Proving Temple's hypothesis for ¹A₁, ³A₁ and ³B₁ in Li₂⁴⁺ beside two charges −1/2 (centred triangle, R = 0.8 bohr)

Two electrons move in the continuum around fixed point charges: Li(2), X(1) and X(2) form an equilateral triangle, at a distance R from Li(1) at its centre, where R = 0.8. In atomic units Ĥ = h₁ + h₂ + 1/r₁₂, with h = −∇²/2 − 3/r_Li(1) − 3/r_Li(2) + (1/2)/r_X(1) + (1/2)/r_X(2). Energies omit the Coulomb energy among the centres, −2·(3/2)/0.8 + 9/0.8 − 2·(3/2)/1.3856 + (1/4)/1.3856 ≈ 5.515. The point group is C2v, with Li(1) at (0, 0, −0.29), Li(2) at (0, 0, 0.51), X(1) at (0, 0.69, −0.69) and X(2) at (0, −0.69, −0.69). In each of the sectors ¹A₁ (totally symmetric), ³A₁ and ³B₁ (transforming like x), the levels are E₀ ≤ E₁ ≤ …, with each multiplet counted once. How much repulsion must a bound on E₁ keep for Temple's inequality to bound E₀?

Bounds are rounded outwards (lower ones and ρ down, upper ones up). Gaps and widths come from the printed numbers, and the gaps are rounded up.

For a normalized ψ of K symmetrized correlated Gaussians, λ = ⟨Ĥ⟩ is an upper bound and r = (Ĥ − λ)ψ is the residual. If λ < ρ ≤ E₁, then (Ĥ − E₀)(Ĥ − ρ) ≥ 0, which gives Temple's E₀ ≥ λ − ‖r‖²/(ρ − λ). Even with half its kinetic energy, h is certified to stay above −13.1. So with T the electrons' kinetic energy and any s > 0, Ĥ + c ≥ (T + s)/2 for c = 26.2 + s/2. Dividing the product by Ĥ + c discounts the residual's short wavelengths, and gives the weighted bound E₀ ≥ λ − μ(ρ + c)/(ρ − λ) for a certified μ ≥ 2⟨r|(T + s)⁻¹|r⟩. Both norms are rounded up far enough to cover the rounding of λ.

The states of h below −0.64 are counted by the eigenvalues above 1 of its Birman–Schwinger kernel. Expanding that in 2024 Sturmians, with a bound on the rest, shows that eigenvalue number 31 is at most 0.955, so there are only 30: 13×a₁ + 7×b₁ + 7×b₂ + 3×a₂. Gaussian orbitals |i⟩ approximate those, and 3×a₁ + 2×b₁ + 2×b₂ more, marked °, allow for correlation. Bounds on their residuals prove h ≥ Σ eᵢ|i⟩⟨i| − 0.64(1 − P), where P projects on all 37. These are the main ones used below, with their radius about the centre of |charge|, their mean inverse distance from each kind of centre (which shows where they sit) and their e:

orbital | √⟨r²⟩ | ⟨1/r_Li(1)⟩ | ⟨1/r_Li(2)⟩ | ⟨1/r_X(1)⟩ | e
1a₁ | 0.595 | 2.14 | 2.50 | 0.92 | −8.181
2a₁ | 0.756 | 2.34 | 2.04 | 1.00 | −5.200
1b₁ | 1.20 | 1.00 | 1.06 | 0.72 | −2.962
3a₁ | 1.7 | 0.72 | 0.92 | 0.59 | −2.434
4a₁ | 2.1 | 0.72 | 0.66 | 0.53 | −1.745
2b₁ | 2.1 | 0.61 | 0.61 | 0.54 | −1.476
3b₁ | 2.8 | 0.48 | 0.50 | 0.42 | −1.328
7a₁ | 3.5 | 0.38 | 0.45 | 0.34 | −1.171
8a₁ | 4.2 | 0.38 | 0.35 | 0.30 | −0.915
4b₁ | 4.3 | 0.34 | 0.33 | 0.30 | −0.819
13a₁ | 5.8 | 0.24 | 0.27 | 0.22 | −0.687
14a₁° | 1.6 | 2.95 | 1.41 | 0.84 | −0.035
8b₁° | 1.9 | 1.65 | 1.03 | 0.84 | 0.053
15a₁° | 1.7 | 1.87 | 1.55 | 0.95 | 0.221
16a₁° | 1.8 | 1.16 | 3.27 | 0.67 | 0.436

Without repulsion a configuration has its bare energy, the sum of its e. A state with an electron outside P is only known to lie above −8.181 − 0.64 = −8.821, a ceiling on every bound from these orbitals. Bazley's projection restores part of the repulsion: by Cauchy–Schwarz, 1/r₁₂ is at least the operator that is (Q r₁₂ Q)⁻¹ on a set Q of configurations and 0 elsewhere, so that replacement lowers every level. A bound is set either by an eigenvalue of the matrix inside Q or by something left outside. Q starts from the lowest two configurations. Each later step adds the lowest one outside if that holds the bound down, and otherwise the one that gains most at that step. The first few give a certificate: with their bare energies D on a diagonal and a rounded matrix M ≥ Q r₁₂ Q, completing squares in D + M⁻¹ − x leaves as many negative ones as there are eigenvalues below x. That is done with the exact M⁻¹ and shown rounded, without terms under 0.0005, and rounding M and x can leave it a little below the table's row for the same configurations. The conclusions use each table's last row, and not these short certificates. Each table also shows how far below λ the two bounds on E₀ fall with that ρ, rounded up.

¹A₁ has 16·17/2 (a₁⊗a₁) + 9·10/2 (b₁⊗b₁) + 9·10/2 (b₂⊗b₂) + 3·4/2 (a₂⊗a₂) = 232 configurations. With K = 256 (77 s), λ = −14.6549963, ‖r‖² = 0.487, s = 5, c = 28.7 and μ = 7.20×10⁻⁶.

added to Q | its bare energy | ρ set by | ρ | ρ − λ | Temple gap | weighted gap
nothing |  | 1a₁ 2a₁ | −13.381 | 1.2739963 | 0.383 | 0.0000866
(1a₁)² | −8.181 − 8.181 = −16.362 | 1a₁ 2a₁ | −13.381 | 1.2739963 | 0.383 | 0.0000866
1a₁ 2a₁ | −8.181 − 5.200 = −13.381 | Q's matrix | −11.902 | 2.7529963 | 0.177 | 0.0000440
1a₁ 4a₁ | −8.181 − 1.745 = −9.926 | Q's matrix | −11.878 | 2.7769963 | 0.176 | 0.0000437
1a₁ 14a₁° | −8.181 − 0.035 = −8.216 | Q's matrix | −11.859 | 2.7959963 | 0.175 | 0.0000434
1a₁ 15a₁° | −8.181 + 0.221 = −7.960 | Q's matrix | −11.841 | 2.8139963 | 0.174 | 0.0000432
1a₁ 8a₁ | −8.181 − 0.915 = −9.096 | Q's matrix | −11.823 | 2.8319963 | 0.172 | 0.0000430
all 232 |  | Q's matrix | −11.661 | 2.9939963 | 0.163 | 0.0000410

Dropping the repulsion already gives ρ > λ. For the first three, with x = −11.882:

rows of M | rows of M⁻¹, to four decimals | diagonal of D + M⁻¹ − x
0.729  −0.021  0.004 | 1.3730  0.0427  0.0007 | −3.1070
−0.021  0.678  −0.164 | 0.0427  1.5058  0.1223 | 0.0068
0.004  −0.164  2.018 | 0.0007  0.1223  0.5055 | 2.4615

The quadratic form is about −3.107(v₁ − 0.014v₂)² + 2.461(v₃ + 0.050v₂)² + 0.0013v₂². Outside Q nothing is below 1a₁ 3a₁ at −10.615, so E₁ ≥ −11.882, against the table's −11.878.

³A₁ has 16·15/2 (a₁⊗a₁) + 9·8/2 (b₁⊗b₁) + 9·8/2 (b₂⊗b₂) + 3·2/2 (a₂⊗a₂) = 195 configurations. With K = 256 (85 s), λ = −12.2948139, ‖r‖² = 0.594, s = 5, c = 28.7 and μ = 1.11×10⁻⁵.

added to Q | its bare energy | ρ set by | ρ | ρ − λ | Temple gap | weighted gap
nothing |  | 1a₁ 3a₁ | −10.615 | 1.6798139 | 0.354 | 0.0001196
1a₁ 2a₁ | −8.181 − 5.200 = −13.381 | 1a₁ 3a₁ | −10.615 | 1.6798139 | 0.354 | 0.0001196
1a₁ 3a₁ | −8.181 − 2.434 = −10.615 | Q's matrix | −10.011 | 2.2838139 | 0.261 | 0.0000909
1a₁ 7a₁ | −8.181 − 1.171 = −9.352 | Q's matrix | −9.996 | 2.2988139 | 0.259 | 0.0000904
1a₁ 16a₁° | −8.181 + 0.436 = −7.745 | Q's matrix | −9.986 | 2.3088139 | 0.258 | 0.0000900
1a₁ 13a₁ | −8.181 − 0.687 = −8.868 | Q's matrix | −9.978 | 2.3168139 | 0.257 | 0.0000897
1a₁ 15a₁° | −8.181 + 0.221 = −7.960 | Q's matrix | −9.973 | 2.3218139 | 0.256 | 0.0000896
all 195 |  | Q's matrix | −9.953 | 2.3418139 | 0.254 | 0.0000889

Dropping the repulsion already gives ρ > λ. For the first three, with x = −9.997:

rows of M | rows of M⁻¹, to four decimals | diagonal of D + M⁻¹ − x
1.036  −0.032  −0.010 | 0.9659  0.0201  0.0056 | −2.4181
−0.032  1.657  −0.432 | 0.0201  0.6255  0.0828 | 0.0075
−0.010  −0.432  3.266 | 0.0056  0.0828  0.3172 | 0.9622

The quadratic form is about −2.418(v₁ − 0.008v₂ − 0.002v₃)² + 0.962(v₃ + 0.086v₂)² + 0.0005v₂². Outside Q nothing is below 1a₁ 4a₁ at −9.926, so E₁ ≥ −9.997, against the table's −9.996.

³B₁ has 16·9 (a₁⊗b₁) + 9·3 (b₂⊗a₂) = 171 configurations. With K = 256 (120 s), λ = −10.254513, ‖r‖² = 0.362, s = 5, c = 28.7 and μ = 1.91×10⁻⁵.

added to Q | its bare energy | ρ set by | ρ | ρ − λ | Temple gap | weighted gap
nothing |  | 1a₁ 2b₁ | −9.657 | 0.597513 | 0.606 | 0.000609
1a₁ 1b₁ | −8.181 − 2.962 = −11.143 | 1a₁ 2b₁ | −9.657 | 0.597513 | 0.606 | 0.000609
1a₁ 2b₁ | −8.181 − 1.476 = −9.657 | 1a₁ 3b₁ | −9.509 | 0.745513 | 0.486 | 0.000492
1a₁ 3b₁ | −8.181 − 1.328 = −9.509 | Q's matrix | −9.165 | 1.089513 | 0.333 | 0.000343
1a₁ 8b₁° | −8.181 + 0.053 = −8.128 | Q's matrix | −9.156 | 1.098513 | 0.330 | 0.000340
1a₁ 4b₁ | −8.181 − 0.819 = −9.000 | Q's matrix | −9.144 | 1.110513 | 0.326 | 0.000337
2a₁ 1b₁ | −5.200 − 2.962 = −8.162 | Q's matrix | −9.144 | 1.110513 | 0.326 | 0.000337
all 171 |  | Q's matrix | −9.135 | 1.119513 | 0.324 | 0.000334

Dropping the repulsion already gives ρ > λ. For the first three, with x = −9.166:

rows of M | rows of M⁻¹, to four decimals | diagonal of D + M⁻¹ − x
1.271  −0.058  −0.313 | 0.8107  0.0192  0.0938 | −1.1663
−0.058  2.024  0.086 | 0.0192  0.4952  −0.0136 | 0.0042
−0.313  0.086  2.689 | 0.0938  −0.0136  0.3832 | 0.0402

The quadratic form is about −1.166(v₁ − 0.017v₂ − 0.080v₃)² + 0.0478(v₃ − 0.252v₂)² + 0.0015v₂². Outside Q nothing is below 1a₁ 4b₁ at −9.000, so E₁ ≥ −9.166, against the table's −9.165.

Below, E₀ is enclosed by λ and the smallest gap. Separate Ritz calculations bound E₁ from above. The width of E₀'s enclosure is given relative to the ionization energy (the ion's ground energy, from a separate trial function, less this level's upper bound: −8.179 + 14.654 = 6.475 for ¹A₁, −8.179 + 12.294 = 4.115 for ³A₁, −8.179 + 10.254 = 2.075 for ³B₁).

sector | leading configurations of E₀ → E₁ (uncertified) | E₀ | width | E₁ | E₁ − E₀
¹A₁ | (1a₁)² (98%) → 1a₁ 2a₁ (97%) | [−14.6550373, −14.6549963] | 0.00063% | [−11.661, −11.489] | [2.993, 3.167]
³A₁ | 1a₁ 2a₁ (over 99%) → 1a₁ 3a₁ (97%) | [−12.2949028, −12.2948139] | 0.0022% | [−9.953, −9.940] | [2.341, 2.355]
³B₁ | 1a₁ 1b₁ (97%) → 1a₁ 2b₁ (87%) | [−10.254847, −10.254513] | 0.016% | [−9.135, −9.114] | [1.119, 1.141]

The second Ritz value of ψ's Gaussians, −9.916 in ³A₁ and −9.058 in ³B₁, is above E₁ and would be a false ρ. The lowest triplet is ³A₁, as the same methods give ³B₁ ≥ −10.254847, ³B₂ ≥ −10.183 and ³A₂ ≥ −9.083.